Magnetization steps of spins 3/2 on a sawtooth chain of 4 triangles

All 9 sites have spin s = 3/2. H = Σ J Sᵢ·Sⱼ over 12 bonds:
J = 3 on 1–2, 2–3, 3–4, 4–5, 5–6, 6–7, 7–8, 8–9
J = 1 on 1–3, 3–5, 5–7, 7–9
Bound the lowest energy E(S) of each total spin. With M the total Sᶻ, which M are provably the ground state's in H − hM?

Bounds on E(S) are rounded outwards (lower ones down, upper ones up), and the largest ε is rounded up. Gaps, steps and percentages come from the printed numbers.

The polarized state has E(27/2) = 8×6.75 + 4×2.25 = 63. A magnon Σ uᵢS⁻ᵢ lowers this by ε if εuᵢ = Σⱼ J sⱼ(uᵢ − uⱼ). Here Σⱼ J sⱼ is 6 on {1,9}, 9 on {2,4,6,8} and 12 on {3,5,7}, which leads to ε(ε⁴ − 36ε³ + 414ε² − 1620ε + 18225/16)(ε⁴ − 48ε³ + 801ε² − 5265ε + 164025/16) = 0. The largest ε is the top root of ε⁴ − 48ε³ + 801ε² − 5265ε + 164025/16, just under 17.7842. With each spin split into 2s spins 1/2, magnons are bosons whose hard cores and SᶻSᶻ repulsion (J > 0) only raise the energy, so E(27/2 − k) ≥ 63 − 17.7842k, and ε is the saturation field.

For S = 7/2, split H − 3.5M into solvable pieces, whose minima add up to a lower bound. S(A) sums the spins on the sites A, and a ⊗ b → c gives the sizes of two spins and of their sum. M′ is a piece's own M:
  1.5 S₁·S₂ − 2M′ is least at 3/2 ⊗ 3/2 → 1: 1.5×(−2.75) − 2×1 = −6.125; likewise S₈·S₉
  0.5 S₃·S₄ − M′ is least at 3/2 ⊗ 3/2 → 1: 0.5×(−2.75) − 1×1 = −2.375; likewise S₆·S₇
  0.5 S₂·S(1,3) is least at 3/2 ⊗ 3 → 3/2: 0.5×(−6) = −3; likewise S₈·S(7,9)
  1.5 S₃·S(2,4) is least at 3/2 ⊗ 3 → 3/2: 1.5×(−6) = −9; likewise S₇·S(6,8)
  2 S₅·S(4,6) − 1.5M′ is least at 3/2 ⊗ 3 → 3/2: 2×(−6) − 1.5×(3/2) = −14.25
  0.5 S(1,2,3)² − 1.5M′ is least at spin 1/2: 0.5×0.75 − 1.5×(1/2) = −0.375; likewise S(7,8,9)²
  0.5 S(3,4,5)² − M′ is least at spin 1/2: 0.5×0.75 − 1×(1/2) = −0.125; likewise S(5,6,7)²
Bonds in several pieces get their full J: 1.5 + 1 + 0.5 = 3 on 1–2, 2–3, 3–4; 2 + 1 = 3 on 4–5 (and bonds equivalent by symmetry). The pieces' fields total 2 + 1.5 = 3.5 on 1, 2, 8, 9; 1.5 + 2×1 = 3.5 on 3…7. Subtract the squares' s(s+1) terms, 22.5. The sum is −2×6.125 − 2×2.375 − 2×3 − 2×9 − 14.25 − 2×0.375 − 2×0.125 − 22.5 = −78.75, so at M = S, E(S) ≥ −78.75 + 3.5S.

A moment bound minimizes ⟨H⟩ requiring only ⟨O†O⟩ ≥ 0 for spin polynomials O of a given degree (at degree 3, scalars and vectors on connected sites), and that S² acts as S(S+1) in the moments used. From degree 2 it also uses two facts about a sector's lowest state: ⟨[H, Sᵢ·Sⱼ×Sₖ]⟩ = 0, and ⟨[O, [H, O]]⟩ ≥ 0 for O = Σ c Sᵢ·Sⱼ. At S = 7/2 the sizes are 20 (<0.1 s), 366 (0.2 s) and 1202 (0.9 s) moments. Certified bounds on E(S), with the pieces retuned for each S:
S | multiplets | magnons ≥ | pieces ≥ | degree 1 ≥ | degree 2 ≥ | degree 3 ≥ | trial ≤
25/2 | 8 | 45.21 | 43.50 | 19.31 | 44.52 | 45.21 | 45.22
23/2 | 36 | 27.43 | 24.60 | 4.11 | 27.65 | 28.30 | 28.34
21/2 | 120 | 9.64 | 6.95 | −9.66 | 12.31 | 13.02 | 13.26
19/2 | 321 | −8.14 | −8.50 | −22.05 | −1.55 | −0.76 | −0.49
17/2 | 720 | −25.93 | −22.73 | −33.09 | −13.94 | −13.10 | −12.81
15/2 | 1392 | −43.71 | −35.63 | −42.84 | −24.91 | −24.03 | −23.67
13/2 | 2352 | −61.49 | −46.50 | −51.31 | −34.49 | −33.61 | −33.23
11/2 | 3501 | −79.28 | −55.05 | −58.52 | −42.73 | −41.88 | −41.49
9/2 | 4600 | −97.06 | −62.25 | −64.48 | −49.67 | −48.88 | −48.49
7/2 | 5300 | −114.85 | −66.50 | −69.18 | −55.22 | −54.55 | −54.17
5/2 | 5256 | −132.63 | −69.00 | −72.66 | −59.31 | −58.80 | −58.54
3/2 | 4269 | −150.42 | −69.00 | −75.01 | −61.86 | −61.57 | −61.47
1/2 | 2400 | −168.20 | −69.00 | −74.14 | −61.53 | −61.17 | −60.99

Relative to the spectrum's width, about 63 + 61.47 = 124.47, the worst gaps to the trial energies are 86% for magnons (at S = 1/2), 11% for pieces (at S = 9/2), 21% for degree 1 (at S = 25/2), 1.0% for degree 2 (at S = 13/2) and 0.31% for degree 3 (at S = 9/2).

M = S is lowest wherever its trial energy − hS is below the lower bound − hS′ of every other spin S′. That proves these steps below saturation:
  M = 3/2 between h = 0 and −58.8 + 61.47 = 2.67
  M = 5/2 between h = −58.54 + 61.57 = 3.03 and −54.55 + 58.54 = 3.99
  M = 7/2 between h = −54.17 + 58.8 = 4.63 and −48.88 + 54.17 = 5.29
  M = 9/2 between h = −48.49 + 54.55 = 6.06 and −41.88 + 48.49 = 6.61
  M = 11/2 between h = −41.49 + 48.88 = 7.39 and −33.61 + 41.49 = 7.88
  M = 13/2 between h = −33.23 + 41.88 = 8.65 and −24.03 + 33.23 = 9.2
  M = 15/2 between h = −23.67 + 33.61 = 9.94 and −13.1 + 23.67 = 10.57
  M = 17/2 between h = −12.81 + 24.03 = 11.22 and −0.76 + 12.81 = 12.05
  M = 19/2 between h = −0.49 + 13.1 = 12.61 and 13.02 + 0.49 = 13.51
  M = 21/2 between h = 13.26 + 0.76 = 14.02 and 28.3 − 13.26 = 15.04
  M = 23/2 between h = 28.34 − 13.02 = 15.32 and 45.21 − 28.34 = 16.87
  M = 25/2 between h = 45.22 − 28.3 = 16.92 and 63 − 45.22 = 17.78
The widest of these, at 1/9 of the full M, spans 15% of the saturation field. With the upper and lower bounds swapped, the same test shows that S = 1/2 is never lowest at any h ≥ 0.